First stop band for sound in a laminate of six layers

Longitudinal waves cross an infinite laminate of period 1, obeying −(p u′)′ = λ w u with λ = (2πν)². Its layers have thicknesses d = 0.1, 0.2, 0.5, 0.05, 0.1 and 0.05, moduli p = 50, 10, 4, 20, 4 and 1, and densities w = 1.5, 12, 8, 12, 1.5 and 12. Bound the frequencies ν₁ and ν₂ at the edges of the first gap.

Bounds are rounded outwards (lower ones down, upper ones up). Percentages come from the printed numbers, and those after “at least” are rounded down.

The edges are the two lowest antiperiodic eigenvalues λⱼ = 1/xⱼ, and by Hadamard's theorem the period's transfer matrix has (2 + tr T)/4 = Π(1 − λxⱼ). A layer with r = d/p, m = wd and φ² = λrm multiplies (u, pu′) by [[cos φ, r sin φ/φ], [−λm sin φ/φ, cos φ]]. The running product T is a power series with exact rational coefficients, shown here cut short and rounded:

through layer | r | m | T₁₁ | T₁₂ | T₂₁ | T₂₂
1 | 0.002 | 0.15 | 1 − 0.00015λ + 3.7500×10⁻⁹λ² | 0.002 − 0.0000001λ | −0.15λ + 0.0000075λ² | 1 − 0.00015λ + 3.7500×10⁻⁹λ²
2 | 0.02 | 2.4 | 1 − 0.02715λ + 0.00012375λ² | 0.022 − 0.0002111λ | −2.55λ + 0.0231675λ² | 1 − 0.02895λ + 0.00013824λ²
3 | 0.125 | 4 | 1 − 0.5959λ + 0.046786λ² | 0.147 − 0.019747λ | −6.55λ + 1.1026λ² | 1 − 0.36695λ + 0.025970λ²
4 | 0.0025 | 0.6 | 1 − 0.613025λ + 0.049994λ² | 0.1495 − 0.020775λ | −7.15λ + 1.4652λ² | 1 − 0.4559λ + 0.038115λ²
5 | 0.025 | 0.15 | 1 − 0.79365λ + 0.087886λ² | 0.1745 − 0.032468λ | −7.3λ + 1.5707λ² | 1 − 0.4802λ + 0.042101λ²
6 | 0.05 | 0.6 | 1 − 1.1737λ + 0.18019λ² | 0.2245 − 0.059346λ | −7.9λ + 2.1593λ² | 1 − 0.5999λ + 0.069346λ²

The full, unrounded product has
(2 + tr T)/4 ≈ 1 − 0.4433875 λ + 0.0623830 λ² − 0.00332941 λ³ + 9.27046×10⁻⁵ λ⁴ − 1.58493×10⁻⁶ λ⁵ + …

The xⱼ are the Green's operator's eigenvalues, all positive, and Newton's identities give its traces sₙ = Σ xⱼⁿ:
s₁ = Σr Σm/4 = 0.2245×7.9/4 = 0.4433875
s₂ ≈ 0.4433875 s₁ − 0.0623830 × 2 ≈ 0.0718265
s₃ ≈ 0.4433875 s₂ − 0.0623830 s₁ + 0.00332941 × 3 ≈ 0.0141754
s₄ ≈ 0.4433875 s₃ − 0.0623830 s₂ + 0.00332941 s₁ − 9.27046×10⁻⁵ × 4 ≈ 0.00290984
s₅ ≈ 0.4433875 s₄ − 0.0623830 s₃ + 0.00332941 s₂ − 9.27046×10⁻⁵ s₁ + 1.58493×10⁻⁶ × 5 ≈ 0.000611843

Since x₁ ≤ s₁, ν₁ ≥ 0.239 (Lyapunov, Krein). The ratio sₙ/sₙ₋₁ bounds x₁ from below, being a weighted mean of the xⱼ. Likewise the roots of (s₃ − xs₂)(s₅ − xs₄) = (s₄ − xs₃)² are Ritz values, and bound x₁ and x₂ from below. From these s₂ to s₅, x² − 0.33472x + 0.025547 ≈ 0, so x₁ ≥ 0.21698 and x₂ ≥ 0.117. Each leaves less of s₅ for the other: x₁⁵ + x₂⁵ ≤ s₅, with x₂ ≤ x₁, gives x₁ ≤ 0.22603 and x₂ ≤ 0.168. The exact traces confirm all four. Without rounding, in terms of ν = 1/(2π√x), and ending at other traces, against a true gap of about 0.07781 (uncertified, from the roots of 2 + tr T):

last trace | ν₁ | ν₂ | share of the gap proved
1 | ≥ 0.239 | ≥ 0.338 | none
2 | [0.307, 0.396] | ≥ 0.365 | none
3 | [0.323, 0.359] | ≥ 0.368 | 11.6%
4 | [0.330, 0.350] | [0.374, 0.856] | 30.8%
5 | [0.3348, 0.3417] | [0.389, 0.464] | 60.8%
6 | [0.33715, 0.33806] | [0.408, 0.422] | 89.9%
7 | [0.337480, 0.337570] | [0.4141, 0.4162] | 98.4%
8 | [0.3375136, 0.3375224] | [0.41514, 0.41545] | 99.8%
9 | [0.3375168, 0.3375178] | [0.415297, 0.415343] | 99.96%

Nine traces take 22 ms and forbid 0.3375178 < ν < 0.415297, a band 21% as wide as its central frequency. By their upper bounds, the two edges supply at least 50% and 33% of s₁, and 77% and 22% of s₃. The travel time is Σ√(rm) ≈ 0.0173 + 0.219 + 0.707 + 0.0387 + 0.0612 + 0.173, so Bragg's condition gives ν ≈ 0.411, inside the gap.